Relaxation rate of a birth–death process with inflow

A count n = 0, 1, 2, … rises by one at rate b(n) = 8 (inflow) and falls by one at rate d(n) = n + 0.5n/(n + 1) (decay + Michaelis–Menten removal). Bound the generator's gap Δ, with no cut-off on n.

Bounds are rounded outwards (lower ones down, upper ones up), and the constant B in Hardy's inequality is rounded up. Percentages come from the printed bounds.

For any observable f, the differences f(n+1) − f(n) decay under a tridiagonal matrix whose row n is −d(n), a(n) = b(n) + d(n+1), −b(n+1). Constants drop out, so its lowest level is Δ. A positive trial vector with successive ratios v(n) gives Chen's Barta-type bound Δ ≥ inf κ(n), κ = a(n) − d(n)/v(n−1) − b(n+1)v(n).
With v = 1, κ = (2n² + 6n + 5)/[2(n + 1)(n + 2)], and runs 1.25, 13/12, 25/24, 1.025, 61/60, 85/84, …. Its infimum is the limit n → ∞, so Δ ≥ 1.

From π(n+1)/π(n) = b(n)/d(n+1), the equilibrium π runs 0.00076, 0.0049, 0.017, 0.040, 0.072, 0.106, 0.132, 0.142, 0.135, 0.114, 0.087, 0.061, 0.039, 0.023, 0.013, 0.0067, 0.0032, …, with median 7. Hardy's inequality gives Δ ≥ 1/(4B), where B is the largest product of a tail's probability and the resistance Σ1/(πb) between it and the median. From the unrounded π, the largest on each side are 0.134 × 3.86 for n ≤ 4 and 0.236 × 2.90 for n ≥ 10. So Δ ≥ 1/(4 × 0.685) ≥ 0.364.

To force κ ≥ x, take p(n) = b(n+1)v(n) from the pivots p(n) = a(n) − x − b(n)d(n)/p(n−1):
n | b | d | a | p at x = 1, rounded down | at 1.02, up
0 | 8 | 0 | 9.25 | 8.25 | 8.23
1 | 8 | 1.25 | 31/3 | 8.12 | 8.1
2 | 8 | 7/3 | 11.375 | – | 8.06
3 | 8 | 3.375 | 12.4 | – | 8.04
4 | 8 | 4.4 | 161/12 | – | 8.02
5 | 8 | 65/12 | 101/7 | – | 8.01
6 | 8 | 45/7 | 15.4375 | – | 8
7 | 8 | 7.4375 | 148/9 | – | 7.99
8 | 8 | 76/9 | 17.45 | – | 7.98
9 | 8 | 9.45 | 203/11 | – | 7.97
10 | 8 | 115/11 | 467/24 | – | 7.95
11 | 8 | 275/24 | 266/13 | – | 7.92
12 | 8 | 162/13 | 601/28 | – | 7.86
13 | 8 | 377/28 | 337/15 | – | 7.75
14 | 8 | 217/15 | 23.46875 | – | 7.52
15 | 8 | 15.46875 | 416/17 | – | 7
16 | 8 | 280/17 | 917/36 | – | 5.63
17 | 8 | 629/36 | 503/19 | – | 0.627
18 | 8 | 351/19 | 27.475 | – | −209
As p(1) ≥ b(2), continue with v = 1. Then κ(2 + j) − 1 ≥ (1)/[2(j + 3)(j + 4)] ≥ 0, so Δ ≥ 1. The pivot −209 shows that a finite block has a level at or below 1.02, so Δ ≤ 1.02.

The same two tests, with x optimized:
pivots kept | tail v | Δ ≥ | Δ ≤ | width over the best upper bound | seconds
4 | 1 | 0.9999 | 3.98 | 295% | 0.09
7 | 1 | 0.9999 | 2.24 | 123% | 0.09
11 | 1 | 0.9999 | 1.32 | 32% | 0.09
14 | 51/50 | 1.0050 | 1.089 | 8.3% | 0.09
18 | 51/50 | 1.00861 | 1.0152 | 0.65% | 0.09
21 | 51/50 | 1.00884 | 1.00936 | 0.052% | 0.1
25 | 51/50 | 1.00885 | 1.00887 | 0.0020% | 0.1

So 1.00885 ≤ Δ ≤ 1.00887, a width of 0.0020% of the upper bound. Hardy reaches 36% of that bound, and v = 1 reaches 99%. The test function n has ⟨b⟩/Var n ≈ 8.00/7.93, about 1.00 times that bound (uncertified).